Handy–Bessis bounds for a linear rotor in the potential −15 cos³θ, with M = 2

A linear rigid rotor at an angle θ to a field has H = J² + V, with V = −15 cos³θ, in units of its rotational constant. Its angular momentum about the field is M = 2, and J is not truncated. Bound the lowest level of this sector, E₀.

Bounds, including derived ones, are rounded outwards (lower ones down, upper ones up). Widths and widening factors come from the printed numbers, and keep two significant digits.

Let z = cos θ, with a prime for d/dz. The lowest state has no node, so μₜ = ∫zᵗ Gψ dz, with G = (1 − z²), are the moments of a positive measure. For a test function Gh, (H − E)Gh = GR with
  R = (z² − 1)h″ + 6zh′ + (−15z³ + 6 − E)h.
At E = E₀, ∫GRψ dz = 0. Taking h = zᵗ gives
  −15μₜ₊₃ + [(t + 2)(t + 3) − E]μₜ − t(t − 1)μₜ₋₂ = 0
With μ₀ = 1, in terms of E, μ₁ and μ₂,
  μ₃ = (6 − E)/15
  μ₄ = (12μ₁ − Eμ₁)/15
  μ₅ = (−2 + 20μ₂ − Eμ₂)/15
  μ₆ = (180 − 36E + E² − 90μ₁)/225

Their Hankel matrix must be positive, also when weighted by 1 − z². For instance,
  μ₂μ₄ − μ₃² = (−36 + 12E − E² + 180μ₁μ₂ − 15Eμ₁μ₂)/225 ≥ 0
  μ₄μ₆ − μ₅² = (−60 + 2160μ₁ − 612Eμ₁ + 48E²μ₁ − E³μ₁ + 1200μ₂ − 60Eμ₂ − 1080μ₁² + 90Eμ₁² − 6000μ₂² + 600Eμ₂² − 15E²μ₂²)/3375 ≥ 0
Where that fails, some h has R > 0, which the integral above forbids at E₀. At E = 4.8,
  h = z⁵ + 2z⁴ + z³ + z² + 1.15z + 2.15
  h′ = 5z⁴ + 8z³ + 3z² + 2z + 1.15
  h″ = 20z³ + 24z² + 6z + 2
  R = −15z⁸ − 30z⁷ − 15z⁶ + 36.2z⁵ + 57.15z⁴ − 27.05z³ − 8.8z² + 2.28z + 0.58
R is positive for −1 < z < 1, with minimum 0.054 at z ≈ −0.225. As h > 0 too, the local energy E + R/h exceeds E, and E₀ > 4.8 (Barta).
At E = 5.25,
  h = z⁷ + 1.6z⁶ + 0.7z⁵ + 2.2z⁴ + 4.1z³ + 1.98z² + 3.6z + 5.32
  h′ = 7z⁶ + 9.6z⁵ + 3.5z⁴ + 8.8z³ + 12.3z² + 3.96z + 3.6
  h″ = 42z⁵ + 48z⁴ + 14z³ + 26.4z² + 24.6z + 3.96
  R = −15z¹⁰ − 24z⁹ − 10.5z⁸ + 51.75z⁷ + 45.3z⁶ − 36.175z⁵ − 21.15z⁴ + 7.675z³ + 2.805z² − 0.3z + 0.03
R is positive for −1 < z < 1, with minimum 0.011 at z ≈ −0.462. Also h > 0, so E₀ > 5.25.
At E = 7,
  h = −z − 1.2
  h′ = −1
  h″ = 0
  R = 15z⁴ + 18z³ − 5z + 1.2
R is positive for −1 < z < 1, with minimum 0.28 at z ≈ 0.267. Here h < 0, so the local energy E + R/h is below E, and E₀ < 7.
At E = 5.4,
  h = −z⁵ − 3z⁴ − 4z³ − 1.7z² − 3.8z − 5.58
  h′ = −5z⁴ − 12z³ − 12z² − 3.4z − 3.8
  h″ = −20z³ − 36z² − 24z − 3.4
  R = 15z⁸ + 45z⁷ + 60z⁶ − 25.1z⁵ − 52.8z⁴ + 5.3z³ + 11.18z² − 1.08z + 0.052
R is positive for −1 < z < 1, with minimum 0.026 at z ≈ 0.0477. Here h < 0, so the local energy E + R/h is below E, and E₀ < 5.4.
The table has the best bounds found as more moments are used, each with an exactly checked h. Diagonalization guides the search for E. The interval's width is relative to the first excitation energy in this sector, E₁ − E₀ ≈ 5.77.

moments up to | matrix size | E₀ | width | seconds
z⁴ | 3 | [−6.3, 6.7] | 2.3 | 0.04
z⁶ | 4 | [2.5, 5.8] | 0.57 | 0.04
z⁸ | 5 | [4.94, 5.38] | 0.076 | 0.04
z¹⁰ | 6 | [5.254, 5.286] | 0.0055 | 0.05
z¹² | 7 | [5.2757, 5.2781] | 4.2×10⁻⁴ | 0.05
z¹⁴ | 8 | [5.27725, 5.277383] | 2.3×10⁻⁵ | 0.06
z¹⁶ | 9 | [5.2773352, 5.2773405] | 9.2×10⁻⁷ | 0.07
z²⁰ | 11 | [5.27733854, 5.27733856] | 3.5×10⁻⁹ | 0.1

With moments up to z⁸: leaving out the matrix weighted by 1 − z² widens the interval to [−56.8, 5.38], by a factor of 140.

E₀ is concave in the coefficient of z³ in V, with slope ⟨z³⟩. The same method gives E₀ ≥ 5.1665126 at −16 and E₀ ≥ 5.3786169 at −14. The chords to E₀ ≤ 5.27733856 at −15 put ⟨z³⟩ in [0.1012, 0.1109], and diagonalization gives 0.1060.

Perturbation theory about the free rotor multiplies its lowest state by 1 + h₁ + h₂ + …, with
  h₁ = 0.625z + 0.625z³
  h₂ = (1200z² + 1400z⁴ + 525z⁶)/3696
Its energy term vanishes at orders 3 and 5. Its partial sums, of the terms as rounded, compare with the best bounds on E₀ as follows.

order | energy term | sum | (sum − nearer bound)/(E₁ − E₀)
0 and 1 | 6 | 6.000000 | 0.13
2 | −50/77 ≈ −0.649351 | 5.350649 | 0.013
4 | ≈ −0.073208 | 5.277441 | 1.8×10⁻⁵
6 | ≈ −0.001313 | 5.276128 | −2.1×10⁻⁴

Let E* be the lowest level for M = 3. With test functions (1 − z²)^(3/2) h,
  R = (z² − 1)h″ + 8zh′ + (−15z³ + 12 − E)h
  −15μₜ₊₃ + [(t + 3)(t + 4) − E]μₜ − t(t − 1)μₜ₋₂ = 0
  μ₃ = (12 − E)/15
  μ₄ = (20μ₁ − Eμ₁)/15
  μ₅ = (−2 + 30μ₂ − Eμ₂)/15
At E = 11.5,
  h = z⁵ + 4z⁴ + 5z³ + z² + 3.3z + 8.3
  h′ = 5z⁴ + 16z³ + 15z² + 2z + 3.3
  h″ = 20z³ + 48z² + 30z + 2
  R = −15z⁸ − 60z⁷ − 75z⁶ + 45.5z⁵ + 128.5z⁴ + 8z³ − 29.5z² − 1.95z + 2.15
R is positive for −1 < z < 1, with minimum 0.16 at z ≈ 0.330. Also h > 0, so E* > 11.5.
At E = 12,
  h = −z³ − 0.2z² − 0.8z − 2.1
  h′ = −3z² − 0.4z − 0.8
  h″ = −6z − 0.4
  R = 15z⁶ + 3z⁵ + 12z⁴ + 1.5z³ − 3.6z² − 0.4z + 0.4
R is positive for −1 < z < 1, with minimum 0.10 at z ≈ 0.332. Here h < 0, so the local energy E + R/h is below E, and E* < 12.
Moments up to z²⁰ put E* in [11.72832845, 11.72832846], and E* − E₀ in [6.45098989, 6.45098992].